Sharing the kinetic energy among the terms of the potential 2r³ + r⁶

In the continuum in three dimensions, H = −∇² + V(r) (ħ = 1, mass ½), with V(r) = 2r³ + r⁶. Bound the lowest level E for ℓ = 0, ℓ = 2 and ℓ = 4 by splitting H into two one-term problems. Errors, in brackets, are relative to the kinetic energy.

Bounds are rounded outwards (lower ones down, upper ones up), and the scaled levels ε are rounded down. Errors come from the printed numbers.

Give each term a share x of T = −∇². The lowest level of a sum is at least the sum of the lowest levels, which by scaling are 2^(2/5) x^(3/5) ε for 2r³ and x^(3/4) ε for r⁶. Each ε is the level for coefficients of unit size. It depends on λ, where the centrifugal term is (λ² − ¼)/r². Validated node counts bound ε from below. The best shares make ⟨T⟩ equal in the pieces' own ground states. Next, λ²/r² can have its own shares y, so that a piece's kinetic part is proportional to x(−d²/dr² − 1/(4r²)) + yλ²/r², and its own λ is λ√(y/x). The best y make the pieces agree on ⟨1/r²⟩ too. Moments are uncertified, as is a piece's slack, which is its energy in the true state minus its lowest level. Errors are measured from the middle of the true level's interval.

For ℓ = 0, λ = 0.5, and the true level has 5.6091 < E < 5.6092, ⟨T⟩ ≈ 3.78 and ⟨1/r²⟩ ≈ 4.50. With ε = 3.45056 and 4.33859, equal shares give 3.0039 + 2.5797, or E ≥ 5.583 (0.69%), and ⟨T⟩ ≈ 3.60 and 3.87. Shares 0.446 and 0.554 give 2.8048 + 2.7860, or E ≥ 5.590 (0.51%), with ⟨T⟩ ≈ 3.77 and 3.77, and ⟨1/r²⟩ ≈ 4.75 and 4.29. With both kinds of share:
term | x | y | own λ | ε | level | ⟨1/r²⟩ | share of slack
2r³ | 0.42 | 0.495 | 0.54281 | 3.56248 | 2.7933 | 4.51 | 62%
r⁶ | 0.58 | 0.505 | 0.46655 | 4.21542 | 2.8016 | 4.50 | 38%
This sums to E ≥ 5.594 (0.40%), so y removes 21% of the error. The radial function exp(−½(r/b)²) has ⟨H⟩ ≈ 1.5/b² + 4.51352b³ + 13.125b⁶. At b = 0.621 that is 3.890 + 1.081 + 0.753, so E ≤ 5.73 (3.2%). The radial function exp(−½(r/b)^2.5) has ⟨H⟩ ≈ 2.11387/b² + 2.70575b³ + 4.0483b⁶. At b = 0.747 that is 3.7882 + 1.1278 + 0.7034, so E ≤ 5.620 (0.29%).

For ℓ = 2, λ = 2.5, and the true level has 16.1283 < E < 16.1284, ⟨T⟩ ≈ 11.1 and ⟨1/r²⟩ ≈ 1.19. With ε = 9.14901 and 13.3541, equal shares give 7.965 + 7.940, or E ≥ 15.90 (2.1%), and ⟨T⟩ ≈ 9.56 and 11.9. Shares 0.342 and 0.658 give 6.3416 + 9.7563, or E ≥ 16.097 (0.28%), with ⟨T⟩ ≈ 11.1 and 11.1, and ⟨1/r²⟩ ≈ 1.24 and 1.16. With both kinds of share:
term | x | y | own λ | ε | level | ⟨1/r²⟩
2r³ | 0.29 | 0.37 | 2.8239 | 10.1442 | 6.3690 | 1.19
r⁶ | 0.71 | 0.63 | 2.3549 | 12.6021 | 9.7474 | 1.19
This sums to E ≥ 16.116 (0.11%), so y removes 61% of the error. The radial function r² exp(−½(r/b)^2.6) has ⟨H⟩ ≈ 6.00147/b² + 6.46473b³ + 15.6325b⁶. At b = 0.734 that is 11.1395 + 2.5565 + 2.4446, so E ≤ 16.141 (0.11%).

For ℓ = 4, λ = 4.5, and the true level has 29.16035 < E < 29.16036, ⟨T⟩ ≈ 20.4 and ⟨1/r²⟩ ≈ 0.784. With ε = 15.5358 and 25.0415, equal shares give 13.525 + 14.890, or E ≥ 28.41 (3.7%), and ⟨T⟩ ≈ 16.2 and 22.3. Shares 0.282 and 0.718 give 9.5917 + 19.5323, or E ≥ 29.124 (0.18%), with ⟨T⟩ ≈ 20.4 and 20.4, and ⟨1/r²⟩ ≈ 0.809 and 0.774. With both kinds of share:
term | x | y | own λ | ε | level | ⟨1/r²⟩
2r³ | 0.22 | 0.3 | 5.2549 | 18.0774 | 9.6161576 | 0.784
r⁶ | 0.78 | 0.7 | 4.2630 | 23.5361 | 19.5346418 | 0.785
This sums to E ≥ 29.1507 (0.047%), so y removes 73% of the error. The radial function r⁴ exp(−½(r/b)^2.6) has ⟨H⟩ ≈ 10.2954/b² + 10.7765b³ + 38.1914b⁶. At b = 0.71 that is 20.4233 + 3.8570 + 4.8923, so E ≤ 29.173 (0.062%).